Order of two Bloch levels at Γ in a square lattice with plane group p4mm

A particle in the infinite continuum has H = −∇² + V, with

V = 0.6 C₁ + 0.4 C₂ + 0.4 C₃
C₁ = cos x + cos y
C₂ = cos 2x + cos 2y
C₃ = cos 2x cos 2y

Lengths are in units of a/2π and energies of (2πħ/a)²/2m, for a square of side a. Reciprocal vectors G = (h, j) have integer entries, and |G|² = h² + j².

At Bloch vector k = (0, 0), sector A is even under (x, y) → (−x, y), and odd under (−y, −x). Sector B is odd under (−x, y) and (−x, −y). Bound their lowest levels, E_A and E_B, and Δ = E_B − E_A.

Bounds are rounded outwards (lower ones down, upper ones up). Percentages and bounds on Δ come from the printed numbers.

Term by term V ≥ −(0.6×2 + 0.4×2 + 0.4×1) = −2.4, and subdividing the cell proves V ≥ v = −1.06.

Sector A has symmetrized waves of kinetic energy 1, 4, 5, …, of which eight are needed.

function | kinetic energy t | mean square
f₁ = cos x − cos y | 1 | 1
f₂ = cos 2x − cos 2y | 4 | 1
f₃ = cos 2x cos y − cos x cos 2y | 5 | 1/2
f₄ = cos 3x − cos 3y | 9 | 1
f₅ = cos 3x cos y − cos x cos 3y | 10 | 1/2
f₆ = cos 3x cos 2y − cos 2x cos 3y | 13 | 1/2
f₇ = cos 4x cos y − cos x cos 4y | 17 | 1/2
f₈ = cos 4x cos 3y − cos 3x cos 4y | 25 | 1/2

C₁f₁ = (1/2) f₂
C₂f₁ = (1/2) f₁ − f₃ + (1/2) f₄
C₃f₁ = −(1/2) f₃ + (1/2) f₆
Vf₁ = 0.2 f₁ + 0.3 f₂ − 0.6 f₃ + 0.2 f₄ + 0.2 f₆
C₁f₃ = (1/2) f₂ + (1/2) f₅
C₂f₃ = −(1/2) f₁ + (1/2) f₃ − (1/2) f₆ + (1/2) f₇
C₃f₃ = −(1/4) f₁ − (1/4) f₄ + (1/4) f₇ + (1/4) f₈
Vf₃ = −0.3 f₁ + 0.3 f₂ + 0.2 f₃ − 0.1 f₄ + 0.3 f₅ − 0.2 f₆ + 0.3 f₇ + 0.1 f₈

So f₁ has energy θ = 1 + 0.2 = 1.2, and squared couplings (after normalization) w₂ = 0.3² = 0.09, w₃ = 0.6²/2 = 0.18, w₄ = 0.2² = 0.04 and w₆ = 0.2²/2 = 0.02. Orthogonal to f₁ and f₃, H ≥ t + v ≥ 4 − 1.06 = 2.94. So E = 1.084 is a lower bound if the Schur complement of H − E on f₁ and f₃ is nonnegative. Each other function lowers that by at most the product of its couplings over t + v − E, which leaves [[a, b], [b, c]], with
a = 0.116 − 0.09/1.856 − 0.04/6.856 − 0.02/10.856 ≥ 0.0598
c = 2.058 − 0.09/1.856 − 0.01/6.856 − 0.045/7.856 − 0.02/10.856 − 0.045/14.856 − 0.005/22.856 ≥ 1.9972
|b| = |−0.3 − 0.09/1.856 + 0.02/6.856 + 0.02/10.856| ≤ 0.3438
As a > 0 and ac ≥ b², E_A ≥ 1.084. From above, f₁ + u f₃ has energy (1.2 − 0.6 u + 2.6 u²)/(1 + 0.5 u²), and u = 0.15 gives E_A ≤ 1.156.

Sector B starts at t = 1, 2, 4, …, of which ten are needed.

function | t | mean square
g₁ = sin x | 1 | 1/2
g₂ = sin x cos y | 2 | 1/4
g₃ = sin 2x | 4 | 1/2
g₄ = sin 2x cos y | 5 | 1/4
g₅ = sin x cos 2y | 5 | 1/4
g₆ = sin 3x | 9 | 1/2
g₇ = sin 3x cos y | 10 | 1/4
g₈ = sin x cos 3y | 10 | 1/4
g₉ = sin 3x cos 2y | 13 | 1/4
g₁₀ = sin 3x cos 3y | 18 | 1/4

C₁g₁ = g₂ + (1/2) g₃
C₂g₁ = −(1/2) g₁ + g₅ + (1/2) g₆
C₃g₁ = −(1/2) g₅ + (1/2) g₉
Vg₁ = −0.2 g₁ + 0.6 g₂ + 0.3 g₃ + 0.2 g₅ + 0.2 g₆ + 0.2 g₉
C₁g₂ = (1/2) g₁ + (1/2) g₄ + (1/2) g₅
C₂g₂ = (1/2) g₇ + (1/2) g₈
C₃g₂ = −(1/4) g₂ + (1/4) g₇ − (1/4) g₈ + (1/4) g₁₀
Vg₂ = 0.3 g₁ − 0.1 g₂ + 0.3 g₄ + 0.3 g₅ + 0.3 g₇ + 0.1 g₈ + 0.1 g₁₀

Here θ = 1 − 0.2 = 0.8, and w₂ = 0.6²/2 = 0.18, w₃ = 0.3² = 0.09, w₅ = 0.2²/2 = 0.02, w₆ = 0.2² = 0.04 and w₉ = 0.2²/2 = 0.02. Keeping g₁ and g₂, with E = 0.609 below 4 − 1.06:
a = 0.191 − 0.09/2.331 − 0.02/3.331 − 0.04/7.331 − 0.02/11.331 ≥ 0.1391
c = 0.6455 − 0.09/3.331 − 0.05/8.331 − 0.005/16.331 ≥ 0.6121
|b| = |0.3 − 0.03/3.331| ≤ 0.291
As a > 0 and ac ≥ b², E_B ≥ 0.609. From above, g₁ + u g₂ has energy (0.8 + 0.6 u + 0.95 u²)/(1 + 0.5 u²), and u = −0.48 gives E_B ≤ 0.656.

So far −0.547 ≤ Δ ≤ −0.428, which already puts B lower. Now let P project on a sector's n functions of least kinetic energy, listed above or not. Ritz's upper bound ignores the rest. Schur's lower bound keeps the couplings to them, but lowers V to −1.06 among them. Aronszajn's lowers W = V + 1.06 ≥ 0 to WP(PWP)⁻¹PW, and also bounds the second level, which Temple's inequality needs.

sector | n | Ritz (upper) | Schur | Aronszajn | Temple | (upper − best lower)/splitting | time
A | 1 | 1.20 | 1.08 | 1.09 | 1.02 | 23% | 3 ms
A | 3 | 1.1113 | 1.1066 | 1.1067 | 1.0968 | 0.95% | 3 ms
A | 7 | 1.10748 | 1.10736 | 1.10736 | 1.10676 | 0.025% | 3 ms
A | 16 | 1.10736953 | 1.10736949 | 1.10736949 | 1.10736911 | 8.2×10⁻⁶% | 3 ms
B | 1 | 0.80 | 0.41 | 0.50 | 0.18 | 62% | 3 ms
B | 3 | 0.632 | 0.619 | 0.619 | 0.574 | 2.7% | 3 ms
B | 7 | 0.6241 | 0.6213 | 0.6213 | 0.6031 | 0.58% | 3 ms
B | 17 | 0.6215336 | 0.6215304 | 0.6215305 | 0.6214766 | 0.00064% | 3 ms

Hence −0.48583903 ≤ Δ ≤ −0.48583589, and B is lower. Among all the levels at this k (uncertified), E_A is band 4 and E_B is shared by bands 2 and 3.

First-order perturbation theory gives Δ = −0.4. Second order gives 1.2 − 0.09/3 − 0.18/4 − 0.04/8 − 0.02/12 ≈ 1.11833 for A, which is provably too high, by about 2.3% of |Δ|. For B it gives 0.8 − 0.18/1 − 0.09/3 − 0.02/4 − 0.04/8 − 0.02/12 ≈ 0.57833, which is provably too low, by about 8.9% of |Δ|.

Against E_B ≈ 0.621531 (from a more precise calculation), at n = 7 the Ritz value, 0.624093, is 0.002562 too high and the Schur bound, 0.621311, is 0.000220 too low. The omitted part of the state has mean kinetic energy 12 and mean potential −0.2 (uncertified), where the bound assumes −1.06. Giving every omitted function the least of their kinetic energies, 10, makes the Schur bound 0.620694, which multiplies its error by 3.8. Using the floor −2.4 instead makes the Schur bound 0.620868, which multiplies its error by 3.0.